Choosing moments to bound the energy of bicyclo[3.1.0]hexatriene in the extended Hubbard model

The molecule is C₆H₄, with the SMILES C1=CC2=CC2=C1. Its six carbons, numbered in that order, have one π orbital each, and the seven bonds are 1–2–3–4–5–6, 1–6 and 3–5. The Hamiltonian is H = −t Σ hᵢⱼ + U Σ nᵢ↑nᵢ↓ + V Σ (nᵢ − 1)(nⱼ − 1), where hᵢⱼ = Σσ (c†ᵢσ cⱼσ + h.c.) hops along a bond. Here t = 1, U = 8 and V = 1 on the bonds, so energies are in units of t.

E₀ is the lowest energy of this finite lattice model with six π electrons. Which of 11 families of constraints raise a lower bound on it most cheaply?

Bounds are rounded outwards (lower ones down, upper ones up), and in the table of candidates, shares between 1.5% and 2% are rounded down. Unless stated otherwise, gaps and percentages come from the printed numbers.

The Hückel levels are −2.438, −1.139, −0.618, 0.820, 1.618 and 1.757, so six free electrons close a shell below a gap of 1.438, at a total of −8.39. With the interaction, the best determinant found, which breaks spin symmetry with |n↑ − n↓| up to 0.92, gives E₀ ≤ −1.696, and a Lanczos vector of spin 0 over 400 determinants gives E₀ ≤ −2.349. Their difference, 0.653, serves as the correlation energy.

A ground state makes the matrix ⟨A†B⟩ positive semidefinite for A, B in any list of operators, and has ⟨A†(Σnᵢ − 6)⟩ = 0, so the least ⟨H⟩ under these conditions is a lower bound. The first list has 1, cᵢσ, nᵢ, nᵢ↑nᵢ↓, cᵢ↑cᵢ↓, the spins Sᵢ and their adjoints. Averaging over spin rotations and the symmetry (2↔6, 3↔5) leaves 69 unknown moments, and the bound is −8.114. No state has the optimal moments found. They make atom 3 empty, single and double with probabilities p₀ = 0.000, p₁ = 1.000 and p₂ = 0.000, for which Cauchy–Schwarz limits √(⟨h₂₃⟩² + ⟨h₃₄⟩² + ⟨h₃₅⟩²) to √(8p₁)(√p₀ + √p₂) = 0.00, yet they have √(1.373² + 1.279² + 0.252²) = 1.89.

At atom 3 the equations of motion are
  [c₃↑, H] = −c₂↑ − c₄↑ − c₅↑ + 8n₃↓c₃↑ + φc₃↑,
  [n₃↓c₃↑, H] = 8n₃↓c₃↑ + φn₃↓c₃↑ − (n₃↓c₂↑ − S⁻₃c₂↓ + c†₂↓c₃↑c₃↓) − (n₃↓c₄↑ − S⁻₃c₄↓ + c†₄↓c₃↑c₃↓) − (n₃↓c₅↑ − S⁻₃c₅↓ + c†₅↓c₃↑c₃↓),
where φ = (n₂ − 1) + (n₄ − 1) + (n₅ − 1) is the potential of the other atoms.
They suggest some of these 11 candidates, each taken together with adjoints, spin-rotated images and i ↔ j:
- Hubbard operators: nᵢ↓cᵢ↑ on the 6 atoms
- hops: Σσ c†ᵢσ cⱼσ on the 7 bonds
- triplet pairs: cᵢ↑cⱼ↑ on the 7 bonds
- spin-dressed electrons: Sᶻᵢcⱼ↑ + S⁻ᵢcⱼ↓ on the 7 bonds
- charge-dressed electrons: nᵢcⱼ↑ on the 7 bonds
- electron triples: cᵢ↑cᵢ↓cⱼ↑ on the 7 bonds
- spin twists: Sᵢ×Sⱼ on the 7 bonds
- distant spin dressings: Sᶻᵢcₖ↑ + S⁻ᵢcₖ↓ on the 7 pairs i, k two bonds apart
- distant pair dressings: c†ₖ↓cᵢ↑cᵢ↓ on the 7 pairs i, k two bonds apart
- two-site density matrices: ρ ⪰ 0 on the 7 bonds
- three-site density matrices: ρ ⪰ 0 on the 8 connected triples

Each round tries every candidate left. The table gives the share of the remaining gap that it closes, and in brackets the moments that it adds. Of those that close at least 2% and a third of the round's largest share, the best per added moment is kept. A row ends when its family is kept. We stop after six rounds. Figures for sets whose bounds aren't printed use unrounded values.

candidate | round 1 | round 2 | round 3 | round 4 | round 5 | round 6
Hubbard operators | 81% (25) | 65% (14)
hops | 67% (61) | 50% (54) | 13% (54) | 25% (50)
triplet pairs | 0% (12) | 4% (12) | 0% (12) | 0% (12) | <0.1% (6) | <0.1% (6)
spin-dressed electrons | 0% (80) | 32% (69) | 56% (94)
charge-dressed electrons | 73% (79) | 49% (68) | 33% (93) | 39% (138) | 20% (125) | 22% (125)
electron triples | 0% (68) | 13% (60) | 1% (60) | 1.6% (54) | 3% (46) | 1.5% (46)
spin twists | 0% (12) | 26% (12) | 1% (12) | 11% (12) | 14% (12)
distant spin dressings | 0% (80) | 23% (80) | 14% (94) | 35% (134) | 42% (123) | 32% (123)
distant pair dressings | 7% (72) | 13% (72) | 2% (93) | 4% (141) | 4% (133) | 6% (133)
two-site density matrices | 49% (11)
three-site density matrices | 91% (310) | 82% (299) | 56% (288) | 47% (239) | 33% (213) | 23% (207)

round | added | moments | largest block | seconds for the kept set | E₀ ≥ | gap/correlation energy
1 | two-site density matrices | 80 | 8 | 0.1 | −5.292 | 451%
2 | Hubbard operators | 94 | 8 | 0.1 | −3.370 | 156%
3 | spin-dressed electrons | 188 | 15 | 0.2 | −2.800 | 69%
4 | hops | 238 | 15 | 0.2 | −2.689 | 52%
5 | spin twists | 250 | 15 | 0.3 | −2.641 | 45%
6 | distant spin dressings | 373 | 22 | 0.4 | −2.547 | 30%

The spin-dressed electrons work together with the two-site density matrices: they raise the bound by under 0.001 in round 1, but by 0.928 in round 2. Once the Hubbard operators are in, the gain from three-site density matrices falls from 2.408 to 0.570. Leaving one family out of the final set multiplies its gap by 1.10 (two-site density matrices), 3.0 (Hubbard operators), 3.1 (spin-dressed electrons), 1.48 (hops), 1.00 (spin twists) and 1.47 (distant spin dressings).

Here are some uncertified moments of the optima found, beside the symmetry-averaged trial state's. Some spin correlations are left out.

moment | round 1 | round 2 | round 6 | trial state
⟨n₁⟩ | 1.000 | 0.995 | 1.000 | 0.999
⟨n₂⟩ | 1.000 | 1.006 | 1.008 | 1.007
⟨n₃⟩ | 1.000 | 0.999 | 1.001 | 1.004
⟨n₄⟩ | 1.000 | 0.995 | 0.982 | 0.978
⟨n₁↑n₁↓⟩ | 0.069 | 0.056 | 0.051 | 0.046
⟨n₂↑n₂↓⟩ | 0.069 | 0.064 | 0.057 | 0.053
⟨n₃↑n₃↓⟩ | 0.070 | 0.063 | 0.059 | 0.055
⟨n₄↑n₄↓⟩ | 0.066 | 0.043 | 0.042 | 0.038
⟨h₁₂⟩ | 1.261 | 0.881 | 0.743 | 0.699
⟨h₂₃⟩ | 1.345 | 0.904 | 0.790 | 0.763
⟨h₃₄⟩ | 1.125 | 0.764 | 0.722 | 0.708
⟨h₃₅⟩ | 0.449 | 0.539 | 0.261 | 0.128
⟨S₁·S₂⟩ | – | – | −0.388 | −0.384
⟨S₂·S₃⟩ | – | – | −0.417 | −0.436
⟨S₃·S₄⟩ | – | – | −0.349 | −0.382
⟨S₃·S₅⟩ | – | – | 0.047 | 0.128

The mean occupations per one-electron orbital, each rounded on its own, are:

level | round 1 | round 2 | round 6 | trial state
−2.438 | 1.989 | 1.828 | 1.677 | 1.645
−1.139 | 1.942 | 1.557 | 1.483 | 1.425
−0.618 | 1.820 | 1.432 | 1.431 | 1.415
0.820 | 0.167 | 0.590 | 0.553 | 0.580
1.618 | 0.041 | 0.344 | 0.482 | 0.558
1.757 | 0.041 | 0.249 | 0.374 | 0.377

With the multipliers checked in interval arithmetic, the families kept give −2.547 ≤ E₀ ≤ −2.349. For other values of V, here is the bracket with the first list and Hubbard operators, and the share of it that one more family closes.

V | 0 | 2 | 4 | 8
E₀ ≤ | −2.094 | −2.674 | −3.781 | −17.296
E₀ ≥ | −2.934 | −4.168 | −6.656 | −19.910
hops | 0% | 26% | 40% | 60%
triplet pairs | 0% | 0% | 0% | 0%
spin-dressed electrons | 68% | 36% | 5% | 5%
charge-dressed electrons | 21% | 50% | 64% | 73%
electron triples | 0% | 8% | 3% | 7%
spin twists | 0% | 0% | 0% | 0%
distant spin dressings | 14% | 10% | 2% | 1%
distant pair dressings | 1% | 3% | 3% | 8%
two-site density matrices | 5% | 9% | 5% | 7%
three-site density matrices | 56% | 62% | 60% | 94%